The transverse-field Ising model on a gyroelongated square bipyramid, at Γ = 1

With Pauli matrices on 10 sites, H = C − Γ Σ Xᵢ and C = Σ J ZᵢZⱼ over 24 bonds:
J = 2 on 1–2, 1–4, 2–3, 3–4, 5–6, 5–8, 6–7, 7–8
J = 1 on 1–5, 1–6, 2–6, 2–7, 3–7, 3–8, 4–5, 4–8
J = −1 on 1–9, 2–9, 3–9, 4–9, 5–10, 6–10, 7–10, 8–10
Bound the lowest energy E₀.

Bounds are rounded outwards (lower ones down, upper ones up), and the values g(b) are rounded down before they are summed. Errors come from the printed bounds.

C is least, −16, in 16 configurations, such as {1,3,5,7} down, which frustrates 1–5, 1–9, 2–6, 3–7, 3–9, 4–8, 5–10, 7–10. So −16 − 10×1 = −26 ≤ E₀ ≤ −16. Give each site half of its bonds' energy, of size at most ½Σ|J|. Xᵢ anticommutes with that, so E₀ ≥ −2×√(1² + 2²) − 8×√(1² + 3.5²) ≥ −33.593. That ignores frustration. Sharing out only 0.2C, and bounding the rest by C's minimum, E₀ ≥ −0.8×16 − 2×√(1² + 0.4²) − 8×√(1² + 0.7²) ≥ −24.720.

No off-diagonal element is positive, so E₀ ≥ min Hψ/ψ over configurations, for any ψ > 0 (Barta). Take ψ = r^(C/2) with r = 0.776. If flipping site i raises C by 2bᵢ, then Hψ/ψ = Σ g(bᵢ) with g(b) = −b/2 − 0.776ᵇ, which is at least −3.67 at b = 7, −2.782 at 5, −2.363 at 4, −1.968 at 3, −1.603 at 2, −1.276 at 1, −1 at 0, −0.789 at −1, −0.661 at −2, −0.641 at −3, −0.758 at −4, −1.054 at −5, −2.402 at −7. The worst configuration at each value of C:
C | configurations | down spins of the worst | Hψ/ψ
−16 | 16 | {1,3,5,7} | 4g(5) + 4g(3) + 2g(0) ≥ −21
−10 | 64 | {1,3,5,9} | g(7) + g(5) + 2g(3) + g(2) + 3g(1) + g(0) + g(−3) ≥ −17.46
−8 | 80 | {1,3,5,6} | 3g(5) + 3g(1) + 2g(0) + 2g(−1) ≥ −15.752
−6 | 96 | {1,2,3,5,7} | g(7) + 2g(5) + g(3) + g(1) + g(0) + 2g(−1) + g(−2) + g(−5) ≥ −16.771
−4 | 112 | {1,3,9} | 2g(7) + g(4) + 2g(1) + g(0) + 4g(−3) ≥ −15.819
−2 | 112 | {2…6} | g(7) + 2g(3) + g(0) + 4g(−1) + g(−2) + g(−3) ≥ −13.064
0 | 98 | {2,5,9} | g(7) + g(5) + g(2) + g(1) + 2g(−1) + g(−2) + 2g(−3) + g(−5) ≥ −13.906
2 | 112 | {1,2,3,5,6} | g(5) + g(3) + 2g(1) + g(0) + g(−1) + g(−2) + 2g(−3) + g(−5) ≥ −12.088
4 | 144 | {1…5,7} | 2g(7) + 2g(1) + g(0) + g(−4) + 4g(−5) ≥ −15.866
6 | 64 | {1} | g(5) + g(4) + g(2) + 2g(−1) + 2g(−3) + 3g(−5) ≥ −12.77
8 | 20 | {1,2,3,5,6,7} | 2g(5) + 2g(−1) + 2g(−2) + 2g(−3) + 2g(−7) ≥ −14.55
10 | 32 | {1,9} | g(7) + g(4) + g(−2) + 4g(−3) + 2g(−5) + g(−7) ≥ −13.768
12 | 32 | {1…6} | 2g(3) + g(0) + 3g(−3) + g(−4) + 2g(−5) + g(−7) ≥ −12.127
14 | 16 | {5,9} | g(5) + g(2) + 2g(−1) + g(−4) + 3g(−5) + 2g(−7) ≥ −14.687
16 | 4 | {} | 2g(4) + 8g(−5) ≥ −13.158
18 | 16 | {1…7} | g(7) + g(−2) + 2g(−3) + g(−4) + 2g(−5) + 3g(−7) ≥ −15.685
24 | 4 | {9} | g(4) + g(−4) + 4g(−5) + 4g(−7) ≥ −16.945
32 | 2 | {1…8} | 2g(−4) + 8g(−7) ≥ −20.732
So Barta's bound is E₀ ≥ −21.

The eigenvector certifies −19.15186 ≤ E₀ ≤ −19.15185. It has mean X ≈ 0.45, and weight ≈ 0.83 on the 16 minima of C. Optimized Barta and Rayleigh bounds, with sizes counted after symmetry, and errors from that upper end relative to the 3.15185 that it gains below −16:
  log ψ ∝ C (1 parameter): −20.987 (58%) and −18.886 (8.4%)
  a weight per bond (3 parameters): −20.135 (31%) and −19.000 (4.8%)
  + ZᵢZⱼ at distance 2 (6 parameters): −19.308 (5.0%) and −19.132 (0.63%)
  + all ZᵢZⱼ (7 parameters): −19.296 (4.6%) and −19.132 (0.63%)
  + any function of each bᵢ (14 parameters): −19.170 (0.58%) and −19.1518 (<0.01%)
Minimizing ⟨H⟩ subject only to ⟨O†O⟩ ≥ 0 needs no enumeration. It gives −19.618 (15%; 23 moments) with O spanned by 1 and single Paulis, −19.616 (15%; 54 moments) with bond ZZ too and −19.1550 (0.10%; 349 moments, 0.7 s) with all bond strings.

The two simple lower bounds at other fields, each retuned, with wC shared out among the sites and the rest bounded by C's minimum:
Γ | w | anticommutation ≥ | r | Barta ≥ | E₀ ≤
0.25 | 0.05 | −18.18 | 0.64 | −16.87 | −16.56
3 | 0.55 | −42.11 | 0.8804 | −36.54 | −33.47
10 | 1 | −105.16 | 0.9549 | −102.59 | −101.11